Two-electron density-matrix bounds for H₃NPH⁺ with P–N at 3.8 Å, (7e, 7o)

The model geometry is Cs, with these bond lengths in Å: P–N 1.90; N–H1, N–H2 1.03; N–H3 1.03; P–H4 1.42. Angles: H3–N–P 110°, H1–N–P 112°, H4–P–N 90°. Dihedrals: H1–N–P–H4 61°, H3–N–P–H4 180°. From there P–N is set to 3.8 Å, the pieces moving rigidly. H is the Coulomb Hamiltonian of 7 electrons in the 7 natural orbitals of a ²A″ CASSCF/cc-pVDZ solution, with 9 inner orbitals (7 a′, 2 a″) kept full. This finite model is defined by its integrals in double precision, and its lower bounds say nothing about the continuum.

Orbitals (Cs labels; main atomic weights; outer means beyond the valence shells):
1 (a′): on N; N 2p 64%, N 2s 24%
2 (a′): σ(N–H3); N 2p 67%, H3 1s 30%
3 (a′): σ(P–H4); P 3p 53%, H4 1s 43%
4 (a″): P 3p
5 (a′): σ*(P–H4); H4 1s 51%, P 3p 38%
6 (a′): σ*(N–H3); H3 1s 57%, N 2p 28%
7 (a′): outer N p

The determinant Φ with occupations |2221000⟩ and unpaired spins up lies at −397.1438 hartree. E is H's lowest doublet eigenvalue, in millihartree (mEh) from there, and −E will be called the correlation energy. How closely does each positivity condition bound E, and what does it forbid?

Energy bounds are rounded outwards (lower ones down, upper ones up). The gaps and percentages that follow come from the printed numbers, and are rounded down where marked ≥.

⟨H⟩ is linear in the one- and two-electron density matrices (the moments), so its minimum under conditions that every state obeys is a lower bound, here certified in interval arithmetic. The minimizing moments are called the optimum. With annihilators a, occupations n = a†a and their total N, ⟨B†B⟩ ≥ 0 for any linear combination B of monomials aa (D), a†a† (Q) or a†a (G). For aaa (T1) or a†aa (T2), the three-electron terms cancel in ⟨B†B + BB†⟩ ≥ 0. With S_z = S = 1/2, the sum rules are ⟨X(N↑ − 4)⟩ = ⟨X(N↓ − 3)⟩ = ⟨XS₊⟩ = 0 for X = 1 or a†a. They fix 6 ↑↑, 12 ↑↓ and 3 ↓↓ electron pairs, and 3, 12 and 6 hole pairs. The 1,107 distinct moments fill blocks of these sizes.
operators | A′ | A″
D, Q, ΔS_z = 0 | 37 | 12
D, Q, ΔS_z = ±1 | 15 | 6
G, ΔS_z = 0 | 74 | 24
G, ΔS_z = ±1 | 37 | 12
T1, ΔS_z = ±1/2 | 96 | 51
T1, ΔS_z = ±3/2 | 20 | 15
T2, ΔS_z = ±1/2 | 330 | 160
T2, ΔS_z = ±3/2 | 96 | 51

H couples Φ by V = 144 mEh to a function with occupations |2201200⟩ that lies Δ = 1312 above it, so those two alone reach about Δ/2 − √(V² + Δ²/4) = −16. Full CI (364 ²A″ functions) gives a state Ψ with the leading weights |2221000⟩ 0.967, |2201200⟩ 0.012, |2021020⟩ 0.0066, |0221002⟩ 0.0050, |1121011⟩ 0.0039, |1121002⟩ 0.0015 and occupations 1.981, 1.978, 1.975, 1.000, 0.025, 0.022, 0.019. Ψ proves E ≤ −58.4183 and is numerically exact, so a lower bound's gap to that is its own slack. Among cheaper upper bounds, CISD (109 functions) gives −57.09, CISDT (255 functions) gives −57.18 and CISDTQ (345 functions) gives −58.4097, with excitations counted by orbital occupations.

In the ladder, Pauli caps each spin orbital at one electron. An eigenvalue is the least value of a condition's mean square over B with coefficients of norm 1, and the last column has those below −10⁻⁵ of the next two conditions, at each optimum.
conditions | E ≥ | gap | gap over −E | seconds | eigenvalues
D | −4659 | 4600.5817 | 7875% | 1 | Q −2.5, G −8.9
D+Pauli | −3568 | 3509.5817 | 6008% | 1.0 | Q −1.0, G −4.8
DQ | −372 | 313.5817 | 537% | 0.8 | G −1.9, T1 −0.50
DG | −61.45 | 3.0317 | 5.2% | 1.9 | Q −0.015, T1 −0.012
DQG | −59.814 | 1.3957 | 2.4% | 1.9 | T1 −0.0026, T2 −0.0043
DQG+T1 | −58.677 | 0.2587 | 0.44% | 1.8 | T2 −0.00058
DQG+T2 | −58.4646 | 0.0463 | 0.079% | 16 | –
DQG+T1+T2 | −58.4641 | 0.0458 | 0.078% | 15 | –

D alone lets orbital 3 [σ(P–H4)] hold 3.48 electrons, and Pauli closes 24% of the D gap.

The D+Pauli optimum violates Q, for example on orbitals 3 [σ(P–H4)] and 4 [P 3p]. For B = a†₃↓a†₄↑, B†B = (1−n₃↓)(1−n₄↑) = 1 − n₃↓ − n₄↑ + n₃↓n₄↑ has the mean 0.001 in Ψ, but −0.992 in that optimum. In all, Q closes 91% of the D+Pauli gap. Imposing this inequality alone gives E ≥ −3300, or 8.4% of the gain from Q. All of Q on these 2 orbitals gives E ≥ −2830, or 23% of that gain.

The DQ optimum violates G, for example on orbitals 1 [on N], 2 [σ(N–H3)] and 4 [P 3p]. Take B₁ = a†₄↑a₂↓ and B₂ = a†₄↑a₁↓.
rounded mean of | Ψ | DQ
B₁†B₁ = n₂↓(1−n₄↑) = n₂↓ − n₂↓n₄↑ | 0.001 | −0.112
B₂†B₂ = n₁↓(1−n₄↑) = n₁↓ − n₁↓n₄↑ | 0.001 | −0.159
B₁†B₂ = (1 − n₄↑)a†₂↓a₁↓ | 0.000 | 0.572
The last column's −0.159 for B₂ is already impossible, and the cross term makes it worse. For B = B₁ − B₂, ⟨B†B⟩ = −0.112 − 0.159 − 2×0.572 = −1.415, against 0.002 in Ψ. In all, G closes 99.6% of the DQ gap. Imposing this 2×2 block alone gains next to nothing. All of G on these 3 orbitals gives E ≥ −370, or 0.6% of the gain from G.

The DG optimum violates Q, for example on orbitals 1 [on N], 2 [σ(N–H3)] and 6 [σ*(N–H3)]. Take B₁ = a†₆↑a†₆↓, B₂ = a†₂↑a†₂↓ and B₃ = a†₁↑a†₁↓.
rounded mean of | Ψ | DG
B₁†B₁ = (1−n₆↑)(1−n₆↓) = 1 − n₆↑ − n₆↓ + n₆↑n₆↓ | 0.9867 | 0.9873
B₂†B₂ = (1−n₂↑)(1−n₂↓) = 1 − n₂↑ − n₂↓ + n₂↑n₂↓ | 0.0075 | 0.0065
B₃†B₃ = (1−n₁↑)(1−n₁↓) = 1 − n₁↑ − n₁↓ + n₁↑n₁↓ | 0.0063 | 0.0051
B₁†B₂ = a₆↓a₆↑a†₂↑a†₂↓ = a†₂↑a†₂↓a₆↓a₆↑ | −0.0820 | −0.0886
B₁†B₃ = a₆↓a₆↑a†₁↑a†₁↓ = a†₁↑a†₁↓a₆↓a₆↑ | −0.0212 | −0.0397
B₂†B₃ = a₂↓a₂↑a†₁↑a†₁↓ = a†₁↑a†₁↓a₂↓a₂↑ | 0.0024 | −0.0032
For B = B₁ + 6B₂ + 4B₃, the last column gives ⟨B†B⟩ = 0.9873 + 36×0.0065 + 16×0.0051 − 12×0.0886 − 8×0.0397 − 48×0.0032 = −0.2315, against 0.3191 in Ψ. In all, Q closes 54% of the DG gap. Imposing this 3×3 block alone gives E ≥ −61.00, or 28% of the gain from Q. All of Q on these 3 orbitals gives E ≥ −60.77, or 42% of that gain.

The DQG optimum violates T1, for example on orbitals 1 [on N], 2 [σ(N–H3)], 6 [σ*(N–H3)] and 7 [outer N p]. Take B₁ = a₇↓a₁↓a₁↑ and B₂ = a₆↑a₂↓a₁↓ (braces are anticommutators).
rounded mean of | Ψ | DQG
{B₁†, B₁} = n₁↑n₁↓n₇↓ + (1−n₁↑)(1−n₁↓)(1−n₇↓) = 1 − n₁↑ − n₁↓ − n₇↓ + n₁↑n₁↓ + n₁↑n₇↓ + n₁↓n₇↓ | 0.0013 | 0.0012
{B₂†, B₂} = n₁↓n₂↓n₆↑ + (1−n₁↓)(1−n₂↓)(1−n₆↑) | 0.0016 | 0.0006
{B₁†, B₂} = −[n₁↓ + (1−n₁↓)]a†₁↑a†₇↓a₆↑a₂↓ = −a†₁↑a†₇↓a₆↑a₂↓ | 0.0011 | 0.0023
In the last column the cross term's size exceeds the Cauchy–Schwarz limit √(0.0012×0.0006) = 0.0008. For B = B₁ − B₂, ⟨B†B + BB†⟩ = 0.0012 + 0.0006 − 2×0.0023 = −0.0028, against 0.0007 in Ψ. In all, T1 closes 81% of the DQG gap. Imposing this 2×2 block alone gives E ≥ −59.773, or 3.6% of the gain from T1. All of T1 on these 4 orbitals gives E ≥ −58.917, or 79% of that gain.

The DQG optimum violates T2, for example on orbitals 1 [on N], 2 [σ(N–H3)], 6 [σ*(N–H3)] and 7 [outer N p]. Take B₁ = a†₂↑a₂↓a₁↓ and B₂ = a†₇↑a₆↓a₂↓.
rounded mean of | Ψ | DQG
{B₁†, B₁} = n₁↓(1−n₂↑)n₂↓ + (1−n₁↓)n₂↑(1−n₂↓) = n₂↑ − n₁↓n₂↑ + n₁↓n₂↓ − n₂↑n₂↓ | 0.0017 | 0.0015
{B₂†, B₂} = n₂↓n₆↓(1−n₇↑) + (1−n₂↓)(1−n₆↓)n₇↑ | 0.0020 | 0.0008
{B₁†, B₂} = −[n₂↓ + (1−n₂↓)]a†₁↓a†₇↑a₆↓a₂↑ = −a†₁↓a†₇↑a₆↓a₂↑ | 0.0011 | 0.0023
In the last column the cross term's size exceeds the Cauchy–Schwarz limit √(0.0015×0.0008) = 0.0011. For B = B₁ − B₂, ⟨B†B + BB†⟩ = 0.0015 + 0.0008 − 2×0.0023 = −0.0023, against 0.0015 in Ψ. In all, T2 closes 97% of the DQG gap. Imposing this 2×2 block alone gives E ≥ −59.794, or 1.5% of the gain from T2. All of T2 on these 4 orbitals gives E ≥ −58.870, or 70% of that gain.

The DQG+T1 optimum violates T2, for example on orbitals 2 [σ(N–H3)], 3 [σ(P–H4)], 4 [P 3p], 5 [σ*(P–H4)] and 7 [outer N p]. Take B₁ = a†₄↓a₄↑a₃↑, B₂ = a†₃↓a₅↑a₂↑, B₃ = a†₇↓a₇↑a₃↑ and B₄ = a†₃↓a₅↑a₃↑, with {B₁†, B₂} = {B₂†, B₃} = 0.
rounded mean of | Ψ | DQG+T1
{B₁†, B₁} = n₃↑n₄↑(1−n₄↓) + (1−n₃↑)(1−n₄↑)n₄↓ = n₄↓ + n₃↑n₄↑ − n₃↑n₄↓ − n₄↑n₄↓ | 0.986886 | 0.986843
{B₂†, B₂} = n₂↑(1−n₃↓)n₅↑ + (1−n₂↑)n₃↓(1−n₅↑) | 0.023241 | 0.022257
{B₃†, B₃} = n₃↑n₇↑(1−n₇↓) + (1−n₃↑)(1−n₇↑)n₇↓ | 0.002559 | 0.002732
{B₄†, B₄} = n₃↑(1−n₃↓)n₅↑ + (1−n₃↑)n₃↓(1−n₅↑) | 0.001002 | 0.001008
{B₁†, B₃} = [n₃↑ + (1−n₃↑)]a†₄↑a†₇↓a₇↑a₄↓ = a†₄↑a†₇↓a₇↑a₄↓ | 0.000002 | 0.000024
{B₁†, B₄} = −[n₃↑ + (1−n₃↑)]a†₃↓a†₄↑a₅↑a₄↓ = −a†₃↓a†₄↑a₅↑a₄↓ | 0.030832 | 0.030850
{B₂†, B₄} = [(1−n₃↓)n₅↑ − n₃↓(1−n₅↑)]a†₂↑a₃↑ = −(n₃↓ − n₅↑)a†₂↑a₃↑ | −0.000822 | −0.000789
{B₃†, B₄} = [n₃↑ + (1−n₃↑)]a†₃↓a†₇↑a₇↓a₅↑ = a†₃↓a†₇↑a₇↓a₅↑ | 0.000010 | 0.000361
For B = B₁ − B₂ + 4B₃ − 29B₄, the last column gives ⟨B†B + BB†⟩ = 0.986843 + 0.022257 + 16×0.002732 + 841×0.001008 + 8×0.000024 − 58×0.030850 − 58×0.000789 − 232×0.000361 = −0.018082, against 0.055517 in Ψ. In all, T2 closes 82% of the DQG+T1 gap. Imposing this 4×4 block alone gains next to nothing. All of T2 on these 5 orbitals gains next to nothing.

The optima's moments, here and above, are uncertified. In this selection, n with no arrow counts both spins.
rounded mean of | Ψ | DQG+T1+T2 | DQG+T1 | DQG | DQ
n₁ | 1.981 | 1.981 | 1.980 | 1.979 | 1.274
n₂ | 1.978 | 1.978 | 1.978 | 1.977 | 1.085
n₃ | 1.975 | 1.975 | 1.975 | 1.975 | 1.021
n₄ | 1.000 | 1.000 | 1.000 | 1.000 | 1.021
n₅ | 0.025 | 0.025 | 0.025 | 0.026 | 0.978
n₆ | 0.022 | 0.022 | 0.022 | 0.022 | 0.955
n₇ | 0.019 | 0.019 | 0.019 | 0.021 | 0.666
a†₅↑a†₅↓a₃↓a₃↑ | −0.108 | −0.108 | −0.108 | −0.108 | −0.005
a†₆↑a†₆↓a₂↓a₂↑ | −0.082 | −0.082 | −0.082 | −0.087 | −0.008
a†₇↑a†₇↓a₁↓a₁↑ | −0.072 | −0.072 | −0.072 | −0.076 | −0.071

So −58.4641 ≤ E ≤ −58.4183. CISD provably holds at least 57.09/59.814 ≥ 95.4% of the correlation energy by DQG, and 57.09/58.4641 ≥ 97.6% by DQG+T1+T2.